Foreseeing from small pieces where a 2-RDM bound needs help: 10 electrons in 8 orbitals of selenoformaldehyde

Selenoformaldehyde (CH₂Se, SMILES C=[Se]). It lies in the yz plane. Bond lengths in Å: C–Se 1.74; C–H4 1.08. We keep 10 electrons in 8 localized RHF/def2-SVP orbitals, and freeze the other 32. Filled in the mean field: 1 = σ(C–Se), 2 = σ(C–H4), 3 = s(Se), 4 = πx(C–Se), 5 = py(Se). Empty: 6 = πx*(C–Se), 7 = σ*(C–Se), 8 = σ*(C–H4).

H = Σ h_pq E_pq + ½ Σ (pq|rs)(E_pq E_rs − δ_qr E_ps), where E_pq = a_p†a_q + b_p†b_q, and a and b annihilate up and down electrons. Our bounds are for this finite model, defined by these rounded integrals, with h_pq = h_qp, (pq|rs) = (qp|rs) = (rs|pq) and all others zero. Repulsion integrals under 15 were replaced by their mean field. All energies are in millihartree.
h11 = −4416, h22 = −3741, h33 = −3674, h44 = −3492, h55 = −3322, h66 = −3389, h77 = −3361, h88 = −2813, h12 = −130, h13 = −237, h15 = −30, h17 = −121, h18 = −55, h23 = 8, h25 = −74, h27 = −106, h28 = −397, h37 = 276, h46 = −77, h58 = 2, h78 = −49
(11|11) = 649, (11|22) = 394, (11|33) = 334, (11|44) = 426, (11|55) = 363, (11|66) = 434, (11|77) = 521, (11|88) = 399, (22|22) = 712, (22|33) = 201, (22|44) = 325, (22|55) = 228, (22|66) = 398, (22|77) = 362, (22|88) = 641, (33|33) = 511, (33|44) = 335, (33|55) = 421, (33|66) = 317, (33|77) = 365, (33|88) = 202, (44|44) = 378, (44|55) = 329, (44|66) = 381, (44|77) = 386, (44|88) = 319, (55|55) = 423, (55|66) = 307, (55|77) = 357, (55|88) = 228, (66|66) = 430, (66|77) = 406, (66|88) = 390, (77|77) = 474, (77|88) = 365, (88|88) = 634
(14|14) = 48, (15|15) = 22, (16|16) = 21, (17|17) = 116, (18|18) = 18, (26|26) = 28, (27|27) = 16, (28|28) = 152, (34|34) = 42, (35|35) = 85, (36|36) = 42, (37|37) = 48, (45|45) = 15, (46|46) = 115, (47|47) = 22, (57|57) = 21, (67|67) = 28, (68|68) = 20, (78|78) = 18
(11|13) = 25, (11|17) = 76, (11|25) = 15, (11|27) = 21, (11|28) = 93, (11|37) = −76, (11|46) = 59, (22|12) = 18, (22|15) = 15, (22|17) = 105, (22|18) = 28, (22|37) = −44, (22|46) = 129, (22|58) = 29, (33|17) = −68, (33|27) = 17, (33|28) = 23, (33|37) = 30, (33|46) = −94, (33|58) = −22, (44|13) = 16, (44|17) = 17, (44|28) = 57, (44|37) = −40, (55|13) = 17, (55|17) = −50, (55|27) = 15, (55|28) = 26, (55|37) = −17, (55|46) = −59, (55|58) = −17, (66|17) = 62, (66|28) = 87, (66|37) = −37, (66|46) = 66, (77|17) = 51, (77|27) = 15, (77|28) = 84, (77|37) = −42, (77|46) = 32, (88|17) = 108, (88|18) = 20, (88|37) = −44, (88|46) = 122, (88|58) = 30
(13|17) = −16, (13|37) = −21, (14|16) = 15, (14|26) = 15, (14|34) = 18, (14|36) = −20, (14|67) = 31, (15|35) = 20, (15|57) = −18, (16|47) = 17, (17|28) = 43, (17|46) = 88, (18|78) = 16, (24|26) = 19, (26|68) = 21, (28|46) = 40, (34|36) = −41, (34|47) = −15, (35|57) = −18, (37|46) = −18, (46|58) = 15

We want to raise a lower bound on the energy E of the lowest singlet. In a large molecule, trying every condition would be too slow. Can small pieces of it, as in the method of increments, tell us which to add? The variational 2-RDM (two-electron reduced density matrix) lower bound, or bootstrap, is a semidefinite program. Its unknowns are the one- and two-body moments (expectation values), and it minimizes ⟨H⟩ under conditions that the true state meets. The moments that it finds, the minimizer, need not be those of any state. They can be taken real, and averaged over spin rotations and the changes of orbitals' signs that leave H unchanged. We start with the sum rules ⟨N⟩ = 10, ⟨E_pq N⟩ = 10⟨E_pq⟩ and ⟨S²⟩ = 0, and with ⟨O†O⟩ ≥ 0 for every O that removes two electrons (the P condition), adds two (Q) or moves one (G). At each step we try several further conditions, and keep the cheapest that gains at least two thirds as much as the best.

For orbital 1, say, α1 = a1†a1, β1 = b1†b1, α1′ = 1 − α1, n1 = E11, m1 = 2 − n1, S1 is its spin, and z1, s1 and d1 project on zero, single and double occupation. A configuration lists the number of electrons in each orbital. The upper bound comes from a trial state, here the lowest singlet eigenvector, at −21692.337. Its main configurations, with their weights rounded down, are 22222000 91.9%, 22202200 4.1%, 12212110 1.2%, 20222002 0.65%, 22212100 0.52%, 02222020 0.35%. Numbers are computed in floating point unless they are called proved. Proved bounds are rounded outwards. Unproved energies and gains can be off by 1 in their last digit, as we round them so that they add up. Working uses the printed numbers, an expectation value given without working uses the unrounded moments, and a 0 may be a small number rounded.

We group each empty orbital with the filled one with which it has the largest exchange integral (pq|pq), which gives {1,7}, {2,8}, {3}, {4,6} and {5}. A piece is a few of these groups, with the other orbitals frozen at their mean-field occupations. P, Q and G are exact for two electrons or two holes, so the error starts with pairs of groups. We compare them with the lowest singlet of each such piece that has two to four empty orbitals.
piece | filled orbitals | largest integral that excites both | gap
{1,2,7,8} | σ(C–Se) and σ(C–H4) | (17|28) = 43 | 0.489
{1,4,6,7} | σ(C–Se) and πx(C–Se) | (17|46) = 88 | 1.617
{2,4,6,8} | σ(C–H4) and πx(C–Se) | (28|46) = 40 | 0.973
If these errors simply added, the whole bound's would be 3.079.

Step 1. P, Q and G give −21699.447, which leaves a gap of 7.110. We show a few of the moments, rounded, in units of 10⁻⁴. We mostly pick ones that differ a lot from the trial state's, or that a test below depends on.
moment | meaning | trial state | minimizer
m5 | holes in py(Se) | 16 | 107
m2n8 | holes in σ(C–H4) times electrons in σ*(C–H4) | 308 | 387
n6n8 | electrons in πx*(C–Se) times electrons in σ*(C–H4) | 38 | 245
n7n8 | electrons in σ*(C–Se) times electrons in σ*(C–H4) | 17 | 144
E21² | a pair from σ(C–Se) to σ(C–H4) | 28 | 85
E61E74 | electrons from σ(C–Se) to πx*(C–Se) and from πx(C–Se) to σ*(C–Se) | 169 | −38
E64E85 | electrons from πx(C–Se) to πx*(C–Se) and from py(Se) to σ*(C–H4) | −415 | −1178
Against the trial state, the minimizer changes the terms of H that move no electrons by +11.17. Among the others, it saves most on moving two electrons from σ(C–Se) and πx(C–Se) to πx*(C–Se) and σ*(C–Se) (−3.90), then two electrons from πx(C–Se) and py(Se) to πx*(C–Se) and σ*(C–H4) (−2.29), then an electron from πx(C–Se) to πx*(C–Se) (−1.54).
With K = n6 + n7 + n8 electrons excited, ⟨K(K − 1)⟩/⟨K⟩ would be 1 for double excitations alone. It is 1.04 in the trial state and 1.57 in the minimizer, whose excitations come in larger bunches.

To find the numbered tests, we scan thousands of simple inequalities at the minimizer, and pick a few that it breaks, favouring short ones with a large estimated gain.

(1) An odd number of electrons in σ(C–H4), σ*(C–Se) and σ*(C–H4) leaves a net spin. With Y = m2 + n7 − n8 − 1 and T = S2 − S7 + S8, Y + 2Tz is odd, so its square is at least 1, and averaging over rotations gives 3Y² + 4T² ≥ 3.
⟨Y²⟩ = ⟨1 − m2 − n7 + 3 n8 + 2 z2 + 2 d7 + 2 d8 + 2 m2n7 − 2 m2n8 − 2 n7n8⟩ = 10000 − 213 − 347 + 3(202) + 2(100) + 2(89) + 2(89) + 2(114) − 2(387) − 2(144) = 9768
⟨T²⟩ = ⟨¾ s2 + ¾ s7 + ¾ s8 − 2 S2·S7 + 2 S2·S8 − 2 S7·S8⟩ = ¾(13) + ¾(168) + ¾(23) − 2(3) + 2(−8) − 2(9) = 113
⟨3Y² + 4T² − 3⟩ = 3(9768) + 4(113) − 30000 = −244, which is impossible. The trial state gives 127.

Erdahl's T1 condition is ⟨O†O + OO†⟩ ≥ 0 for any sum O of products of three annihilators. The three-body terms cancel.
(2) This tests the amplitude for moving a pair from σ(C–Se) to σ(C–H4) with the T1 operators u = a2b2a8, v = a1b1a8 and w = a4b4a8, writing (u,v) for ⟨u†v + vu†⟩.
(u,u) = ⟨α2β2α8 + α2′β2′α8′⟩ = ⟨½ n8 + z2 − ½ m2n8⟩ = ½(202) + 100 − ½(387) = 7.5
(v,v) = ⟨α1β1α8 + α1′β1′α8′⟩ = ⟨½ n8 + z1 − ½ m1n8⟩ = ½(202) + 60 − ½(109) = 106.5
(w,w) = ⟨α4β4α8 + α4′β4′α8′⟩ = ⟨½ n8 + z4 − ½ m4n8⟩ = ½(202) + 464 − ½(109) = 510.5
(u,v) = ⟨a2†b2†b1a1⟩ = ⟨½ E21²⟩ = ½(85) = 42.5
(u,w) = ⟨a4†b4†b2a2⟩ = ⟨½ E42²⟩ = ½(155) = 77.5
(v,w) = ⟨a4†b4†b1a1⟩ = ⟨½ E41²⟩ = ½(59) = 29.5
For O = 11u − 3v − w, (O,O) = 121(7.5) + 9(106.5) + 510.5 − 66(42.5) − 22(77.5) + 6(29.5) = −1956.5, which is impossible. The trial state gives 1038.

T2 is like T1, but for products of a creator followed by two annihilators. Braces limit O to some orbitals. Doublet or quartet limits O to that spin. We can ask that a few orbitals have a positive reduced density matrix, with only the electron numbers and spins that the other orbitals can complete. Its higher moments are new unknowns, shared with any other condition on those orbitals.
A condition's cost is its number of Lagrange multipliers: one for an equation or inequality, and r(r + 1)/2 for each spin block with r rows, which makes 6304 for P, Q and G. Its gain is the rise in the bound when we add it and solve again. Its gain in its piece is defined in the same way, for the piece made of its own orbitals, with the conditions kept so far that lie there.
condition | cost | gain in its piece | gain
T1 on {1,2,7,8} | 220 | 0.455 | 0.552
T1 on {1,4,6,7} | 220 | 1.238 | 0.068
T1 on {2,4,6,8} | 220 | 0.923 | 0.635
quartet T2 on {1,2,7,8} | 300 | 0.455 | 0.546
quartet T2 on {1,4,6,7} | 300 | 1.238 | 0.507
density matrix of {2,4,6,8} | 902 | 0.973 | 1.037
We keep the density matrix of {2,4,6,8}, and the gap falls to 6.073.

Step 2.
moment | meaning | trial state | minimizer
m5 | holes in py(Se) | 16 | 86
m2n8 | holes in σ(C–H4) times electrons in σ*(C–H4) | 308 | 354
n7n8 | electrons in σ*(C–Se) times electrons in σ*(C–H4) | 17 | 181
S4·S7 | spin correlation of πx(C–Se) and σ*(C–Se) | 35 | 55
E61E74 | electrons from σ(C–Se) to πx*(C–Se) and from πx(C–Se) to σ*(C–Se) | 169 | −8
⟨K(K − 1)⟩/⟨K⟩ is 1.42, against 1.04 in the trial state.

The negative eigenvalues of the whole T1 matrix, over spin orbitals, add up to −1201 in those units, with most weight on products of the orbitals 128 (9%), 268 (7%), 168 (7%) and 568 (6%). Those of T2 add up to −7903, led by 7†68 (3%), 7†28 (2%), 8†47 (2%) and 6†47 (2%).

(3) This tests the amplitude for moving a pair from σ(C–Se) to σ(C–H4) with the T1 operators u = a2b2a8 and v = a1b1a8.
(u,u) = ⟨α2β2α8 + α2′β2′α8′⟩ = ⟨½ n8 + z2 − ½ m2n8⟩ = ½(192) + 88 − ½(354) = 7
(v,v) = ⟨α1β1α8 + α1′β1′α8′⟩ = ⟨½ n8 + z1 − ½ m1n8⟩ = ½(192) + 58 − ½(99) = 104.5
(u,v) = ⟨a2†b2†b1a1⟩ = ⟨½ E21²⟩ = ½(77) = 38.5
For O = 3u − v, (O,O) = 9(7) + 104.5 − 6(38.5) = −63.5, which is impossible. The trial state gives 108.

(4) The spin of πx(C–Se) can couple to σ*(C–Se) only while that holds one electron, and S4·S7 is −¾ in a singlet and ¼ in a triplet. So S4·S7 ≤ ¼ s7.
⟨¼ s7 − S4·S7⟩ = ¼(165) − 55 = −13.75, which is impossible. The trial state gives 7.1.

condition | cost | gain in its piece | gain
T1 on {1,4,6,7} | 220 | 1.238 | 0.074
T1 on {2,4,6,8} | 220 | 0.000 | 0.000
quartet T2 on {1,2,7,8} | 300 | 0.455 | 0.431
density matrix of {1,2,7,8} | 902 | 0.489 | 1.498
density matrix of {1,4,6,7} | 902 | 1.617 | 0.822
T1 on {1,2,4,6,7,8} | 2695 | 1.814 | 0.794
The last addition has cut the gain of T1 on {2,4,6,8} from 0.635 to 0.000. We keep the density matrix of {1,2,7,8}, and the gap falls to 4.575.

Step 3.
moment | meaning | trial state | minimizer
m5 | holes in py(Se) | 16 | 64
n6 | electrons in πx*(C–Se) | 1133 | 1260
n6n7 | electrons in πx*(C–Se) times electrons in σ*(C–Se) | 186 | 354
E71² | a pair from σ(C–Se) to σ*(C–Se) | −1263 | −1414
E61E74 | electrons from σ(C–Se) to πx*(C–Se) and from πx(C–Se) to σ*(C–Se) | 169 | 35
⟨K(K − 1)⟩/⟨K⟩ is 1.27, against 1.04 in the trial state.

T2′ extends T2 by letting each of its two squares add its own single annihilators, on any of the same orbitals, to O.
From here on, if no candidate gains much, we also try T2′ on one or two pieces of three groups, which we pick by an estimate on the whole molecule.
condition | cost | gain in its piece | gain
T1 on {1,4,6,7} | 220 | 1.238 | 0.101
density matrix of {1,4,6,7} | 902 | 1.617 | 0.880
quartet T2 on {1,2,3,7,8} | 1275 | 0.007 | 0.128
T2′ on {1,2,7,8} | 2928 | 0.000 | 0.000
T2′ on {2,4,6,8} | 2928 | 0.000 | 0.000
quartet T2 on {1,2,4,6,7,8} | 4095 | 1.137 | 0.541
We keep the density matrix of {1,4,6,7}, and the gap falls to 3.695.

Step 4.
moment | meaning | trial state | minimizer
m5 | holes in py(Se) | 16 | 49
n6 | electrons in πx*(C–Se) | 1133 | 1225
m5n6 | holes in py(Se) times electrons in πx*(C–Se) | 15 | 71
E64E85 | electrons from πx(C–Se) to πx*(C–Se) and from py(Se) to σ*(C–H4) | −415 | −840
E71E64 | electrons from σ(C–Se) to σ*(C–Se) and from πx(C–Se) to πx*(C–Se) | −1996 | −2112
Against the trial state, the minimizer changes the terms of H that move no electrons by +7.44. Among the others, it saves most on moving two electrons from σ(C–Se) and πx(C–Se) to πx*(C–Se) and σ*(C–Se) (−2.10), then two electrons from πx(C–Se) and py(Se) to πx*(C–Se) and σ*(C–H4) (−1.27), then two electrons from σ(C–Se) and σ(C–H4) to σ*(C–Se) and σ*(C–H4) (−0.80).

The negative eigenvalues of T1 add up to −280, led by 268 (14%), 248 (7%), 258 (4%) and 377 (4%). Those of T2 add up to −2825, led by 6†46 (3%), 4†46 (3%), 4†37 (2%) and 6†47 (2%).

condition | cost | gain in its piece | gain
T1 on {1,2,7,8} | 220 | 0.000 | 0.000
quartet T2 on {2,4,6,8} | 300 | 0.000 | 0.000
T1 on {1,2,3,7,8} | 875 | 0.003 | 0.000
T1 on {1,2,5,7,8} | 875 | 0.005 | 0.025
quartet T2 on {1,3,4,6,7} | 1275 | 0.461 | 0.630
T2′ on {1,4,6,7} | 2928 | 0.000 | 0.000
quartet T2 on {1,2,4,6,7,8} | 4095 | 0.079 | 0.048
We keep quartet T2 on {1,3,4,6,7}, and the gap falls to 3.065.

Step 5.
moment | meaning | trial state | minimizer
m5 | holes in py(Se) | 16 | 49
n6 | electrons in πx*(C–Se) | 1133 | 1211
m5n6 | holes in py(Se) times electrons in πx*(C–Se) | 15 | 70
E64E85 | electrons from πx(C–Se) to πx*(C–Se) and from py(Se) to σ*(C–H4) | −415 | −827
E71E64 | electrons from σ(C–Se) to σ*(C–Se) and from πx(C–Se) to πx*(C–Se) | −1996 | −2116

condition | cost | gain in its piece | gain
quartet T2 on {1,2,5,7,8} | 1275 | 0.007 | 0.101
quartet T2 on {2,4,5,6,8} | 1275 | 0.033 | 0.148
T2′ on {1,4,6,7} | 2928 | 0.000 | 0.000
T2′ on {2,4,6,8} | 2928 | 0.000 | 0.000
quartet T2 on {1,2,4,6,7,8} | 4095 | 0.079 | 0.043
T2′ on {1,3,4,6,7} | 10455 | 0.447 | 0.279
T2′ on {2,4,5,6,8} | 10455 | 0.090 | 0.246
We keep T2′ on {1,3,4,6,7}, and the gap falls to 2.786.

Step 6.
moment | meaning | trial state | minimizer
m5 | holes in py(Se) | 16 | 55
n6 | electrons in πx*(C–Se) | 1133 | 1206
m5n6 | holes in py(Se) times electrons in πx*(C–Se) | 15 | 74
E64E85 | electrons from πx(C–Se) to πx*(C–Se) and from py(Se) to σ*(C–H4) | −415 | −852
E71E64 | electrons from σ(C–Se) to σ*(C–Se) and from πx(C–Se) to πx*(C–Se) | −1996 | −2102

The negative eigenvalues of T1 add up to −292, led by 268 (11%), 248 (10%), 578 (6%) and 278 (6%). Those of T2 add up to −2188, led by 4†46 (3%), 6†46 (3%), 4†28 (2%) and 1†56 (2%).

condition | cost | gain in its piece | gain
T1 on {1,2,7,8} | 220 | 0.000 | 0.000
T1 on {1,4,6,7} | 220 | 0.000 | 0.000
quartet T2 on {2,4,6,8} | 300 | 0.000 | 0.000
T1 on {1,2,5,7,8} | 875 | 0.005 | 0.026
quartet T2 on {2,3,4,6,8} | 1275 | 0.001 | 0.008
T1 on {1,2,4,6,7,8} | 2695 | 0.105 | 0.025
T2′ on {1,2,3,7,8} | 10455 | 0.037 | 0.067
T2′ on {1,2,5,7,8} | 10455 | 0.014 | 0.357
T2′ on {2,4,5,6,8} | 10455 | 0.090 | 0.244
We keep T2′ on {1,2,5,7,8}, and the gap falls to 2.429.

At three of the six steps, a condition with the largest gain in its piece also gained most in the whole. These six additions cost 24891. Leaving out each addition in turn would lose 0.498, 0.325, 0.084, 0.000, 0.300 and 0.357. So quartet T2 on {1,3,4,6,7} could now be dropped. For comparison, P, Q and G would leave 3.297 with all of T1 at a cost of 15792, or 0.267 with all of T2′ at a cost of 164856.

For the conditions that we kept, the Lagrange multipliers write H as a constant plus terms with nonnegative expectation values (a sum-of-squares certificate, too long to print). Rounding them and the trial state, checking in exact arithmetic and rounding the result outwards proves −21694.767 ≤ E ≤ −21692.336.
Evaluating the certificate in the trial state shows where the remaining gap is, rounded so as to add up: 0.138 in P, 0.313 in Q, 0.914 in G, 0.131 in the density matrix of {2,4,6,8}, 0.166 in the density matrix of {1,2,7,8}, 0.049 in the density matrix of {1,4,6,7}, 0.050 in quartet T2 on {1,3,4,6,7}, 0.462 in T2′ on {1,3,4,6,7} and 0.206 in T2′ on {1,2,5,7,8}.